Bounds on the lowest ²Σ⁺ and ⁴Σ⁺ levels of LiHeH³⁺ (line, R = 2 bohr)

Three electrons move in the continuum around fixed nuclei: Li, H and He lie on a line in that order, with spacing R, where R = 2. In atomic units Ĥ = h₁ + h₂ + h₃ + 1/r₁₂ + 1/r₁₃ + 1/r₂₃, with h = −∇²/2 − 3/r_Li − 1/r_H − 2/r_He. Energies omit the nuclear repulsion, 2/2 + 3/2 + 6/4 = 4. The point group is C∞v, of whose rotations about the z axis only multiples of 45° are used to sort the states. In each of the sectors ²Σ⁺ (totally symmetric) and ⁴Σ⁺, the levels are E₀ ≤ E₁ ≤ …, with each multiplet counted once. Enclose E₀.

Bounds are rounded outwards (lower ones and ρ down, upper ones up). Percentage gaps come from the printed numbers.

The simplest bound unites the centres. With the hydrogen-like g_A = −∇²/2 − 6/r_A, h = (1/2)g_Li + (1/6)g_H + (1/3)g_He, so dropping the repulsion and filling each g's shells gives at least −40.5 for doublets (1s² 2s) and −27 for quartets (1s 2s 2p). The states of h below −1.11 are counted by the eigenvalues above 1 of its Birman–Schwinger kernel. Expanding that in 1518 Sturmians, with a bound on the rest, shows that eigenvalue number 18 is at most 0.972, so there are only 17: 7×σ + 4×π + δ. Gaussian orbitals |i⟩ approximate those, and 5×σ + 2×π more allow for correlation. Bounds on their residuals prove h ≥ Σ eᵢ|i⟩⟨i| − 1.11(1 − P), where P projects on all 26. These are the main ones used below, with their radius about the centre of charge, their mean inverse distance from each kind of centre (which shows where they sit) and their e:

orbital | √⟨r²⟩ | ⟨1/r_Li⟩ | ⟨1/r_H⟩ | ⟨1/r_He⟩ | e
1σ | 1.74 | 2.99 | 0.51 | 0.25 | −5.506
2σ | 2.29 | 0.28 | 0.61 | 1.83 | −3.302
3σ | 1.44 | 0.62 | 1.17 | 0.63 | −2.756
1π | 2.10 | 0.73 | 0.52 | 0.29 | −2.102
4σ | 2.9 | 0.79 | 0.36 | 0.21 | −1.870
5σ | 2.0 | 0.67 | 0.74 | 0.55 | −1.788
6σ | 3.1 | 0.34 | 0.48 | 0.44 | −1.476
1δ | 2.9 | 0.38 | 0.39 | 0.28 | −1.311

Without repulsion a configuration has its bare energy, the sum of its e. Bazley's projection restores part of the repulsion: by Cauchy–Schwarz, 1/r₁₂ is at least the operator that is (Q r₁₂ Q)⁻¹ on a set Q of orbital pairs and 0 elsewhere. One use of it is to split Ĥ into pairs, as half the sum of hᵢ + hⱼ + 2/rᵢⱼ. Each term is then above −8.275 (³Σ⁺) as a triplet and −8.277 (¹Σ⁺) as a singlet. That gives (3/4)(−8.275 − 8.277) ≥ −12.414 for doublets, which have on average 3/2 pairs of each kind, and (3/2)(−8.275) ≥ −12.413 for quartets, whose three pairs are all triplets. With the three projected repulsions kept together, a state with an electron outside P is only known to lie above the other two electrons' bound plus that electron's −1.11. That is a ceiling on the bounds, at −9.453 − 1.11 = −10.563 for doublets and −8.538 − 1.11 = −9.648 for quartets. With all pairs in Q, the sectors with the lowest bounds are:

sector | lowest configuration | bare | configurations | E₀ ≥
²Σ⁺ | (1σ)² 2σ | −5.506 − 5.506 − 3.302 = −14.314 | 1052 | −12.220
²Π | (1σ)² 1π | −5.506 − 5.506 − 2.102 = −13.114 | 1236 | −10.635
²Δ | (1σ)² 1δ | −5.506 − 5.506 − 1.311 = −12.323 | 649 | ceiling
⁴Σ⁺ | 1σ 2σ 3σ | −5.506 − 3.302 − 2.756 = −11.564 | 415 | −10.339
⁴Π | 1σ 2σ 1π | −5.506 − 3.302 − 2.102 = −10.910 | 564 | −9.756
⁴Δ | 1σ 2σ 1δ | −5.506 − 3.302 − 1.311 = −10.119 | 282 | ceiling
⁴Σ⁻ | 1σ (1π)² | −5.506 − 2.102 − 2.102 = −9.710 | 279 | ceiling

The next bare energies in ²Σ⁺ are (1σ)² 3σ at −13.768, (1σ)² 4σ at −12.882 and (1σ)² 5σ at −12.800. The next bare energies in ⁴Σ⁺ are 1σ 2σ 4σ at −10.678, 1σ 2σ 5σ at −10.596 and 1σ 2σ 6σ at −10.284. With Q limited to pairs of the lowest orbitals (20 s in all), the ceiling and the first two levels' bounds are:

orbitals | ²Σ⁺ ceiling | E₀ ≥ | E₁ ≥ | ⁴Σ⁺ ceiling | E₀ ≥ | E₁ ≥
2 | −10.756 | −12.422 | −12.403 | −9.655 | −11.302 | −10.416
3 | −10.744 | −12.407 | −11.505 | −9.651 | −10.431 | −10.412
5 | −10.742 | −12.405 | −11.503 | −9.651 | −10.431 | −10.412
7 | −10.709 | −12.369 | −11.377 | −9.650 | −10.374 | −10.017
12 | −10.704 | −12.364 | −11.369 | −9.649 | −10.372 | −9.834
17 | −10.701 | −12.361 | −11.362 | −9.649 | −10.366 | −9.657
21 | −10.659 | −12.319 | −11.316 | −9.648 | −10.355 | ceiling
26 | −10.563 | −12.220 | −11.208 | −9.648 | −10.339 | ceiling

For a normalized ψ of K symmetrized correlated Gaussians, λ = ⟨Ĥ⟩ is an upper bound and r = (Ĥ − λ)ψ is the residual. If λ < ρ ≤ E₁, then (Ĥ − E₀)(Ĥ − ρ) ≥ 0, which gives Temple's E₀ ≥ λ − ‖r‖²/(ρ − λ). Even with half its kinetic energy, h is certified to stay above −11.9. So with T the electrons' kinetic energy and any s > 0, Ĥ + c ≥ (T + s)/2 for c = 35.7 + s/2. Dividing the product by Ĥ + c discounts the residual's short wavelengths, and gives the weighted bound E₀ ≥ λ − μ(ρ + c)/(ρ − λ) for a certified μ ≥ 2⟨r|(T + s)⁻¹|r⟩. Both norms are rounded up far enough to cover the rounding of λ.

²Σ⁺ has ρ = −11.208, s = 10 and c = 40.7:

K | λ | ‖r‖² | μ | Temple's bound | weighted bound | seconds
4 | −11.888 | 30.3 | 0.252 | −56.5 | −22.818 | 0.2
8 | −12.004 | 22.9 | 0.0970 | −40.8 | −15.598 | 0.5
16 | −12.043 | 15.2 | 0.0315 | −30.3 | −13.156 | 1.2
32 | −12.057 | 7.74 | 0.00810 | −21.18 | −12.339 | 2.9
64 | −12.0609 | 3.55 | 0.00158 | −16.23 | −12.1156 | 9.4
128 | −12.0615 | 2.04 | 0.000373 | −14.46 | −12.0744 | 24
256 | −12.06172 | 0.946 | 5.00×10⁻⁵ | −13.17 | −12.06345 | 130

In the last row ρ − λ = 0.85372, so the weighted bound subtracts 5.00×10⁻⁵·29.492/0.85372 ≤ 0.00173.

⁴Σ⁺ has ρ = −9.648, s = 10 and c = 40.7:

K | λ | ‖r‖² | μ | Temple's bound | weighted bound | seconds
4 | −10.133 | 22.1 | 0.215 | −55.8 | −23.899 | 0.3
8 | −10.251 | 15.2 | 0.0810 | −35.5 | −14.423 | 0.6
16 | −10.293 | 11.1 | 0.0410 | −27.6 | −12.267 | 1.2
32 | −10.314 | 7.55 | 0.0150 | −21.7 | −11.014 | 3.5
64 | −10.321 | 3.78 | 0.00400 | −15.94 | −10.506 | 11
128 | −10.3232 | 1.93 | 0.000881 | −13.19 | −10.3638 | 38
256 | −10.32356 | 1.06 | 0.000179 | −11.90 | −10.33179 | 140

In the last row ρ − λ = 0.67556, so the weighted bound subtracts 0.000179·31.052/0.67556 ≤ 0.00823.

Here are the lower bounds together. In brackets is each one's gap to the best upper bound, relative to the ionization energy (the ion's ground energy, from a separate trial function, less this level's upper bound: −9.298 + 12.061 = 2.763 for ²Σ⁺) and the mean electron repulsion (1.214 for ⁴Σ⁺).

method | ²Σ⁺ | ⁴Σ⁺
united centres | −40.5 (1029%) | −27 (1374%)
bare | −14.314 (82%) | −11.564 (102%)
pairs | −12.414 (13%) | −12.413 (172%)
Bazley, 26 orbitals | −12.220 (5.7%) | −10.339 (1.3%)
Temple | −13.17 (40%) | −11.90 (130%)
weighted | −12.06345 (0.063%) | −10.33179 (0.68%)
E₀ ∈ | [−12.06345, −12.06172] | [−10.33179, −10.32356]

⁴Σ⁺ − ²Σ⁺ is in [1.72993, 1.73989], and the first row whose bound on ⁴Σ⁺ proves that order is "bare". Adding 4 for the centres puts ²Σ⁺ above −8.064, at least 1.158 above separated ground-state Li⁺ + He⁺ + H⁺ (at most −(3 − 5/16)² − 2 ≤ −9.222, by a screened 1s² trial function). Adding 4 for the centres puts ⁴Σ⁺ above −6.332, at least 0.668 above separated ground-state Li²⁺ + He⁺ + H (−9/2 − 2 − 1/2 = −7). The lowest doublet is ²Σ⁺, as the same methods give ²Π ≥ −10.635 and at least −10.563 in every other sector. The lowest quartet is ⁴Σ⁺, as the same methods give ⁴Π ≥ −9.756 and at least −9.648 in every other sector. The last trial functions have these means, which are not bounds (Σ runs over the electrons or their pairs, and equivalent centres are averaged):

state | kinetic energy | r₁₂ | Σ1/rᵢⱼ | Σ1/r_Li | Σ1/r_H | Σ1/r_He
²Σ⁺ | 9.185 | 2.92 | 2.083 | 5.615 | 1.566 | 2.459
⁴Σ⁺ | 7.637 | 2.93 | 1.214 | 3.830 | 2.238 | 2.723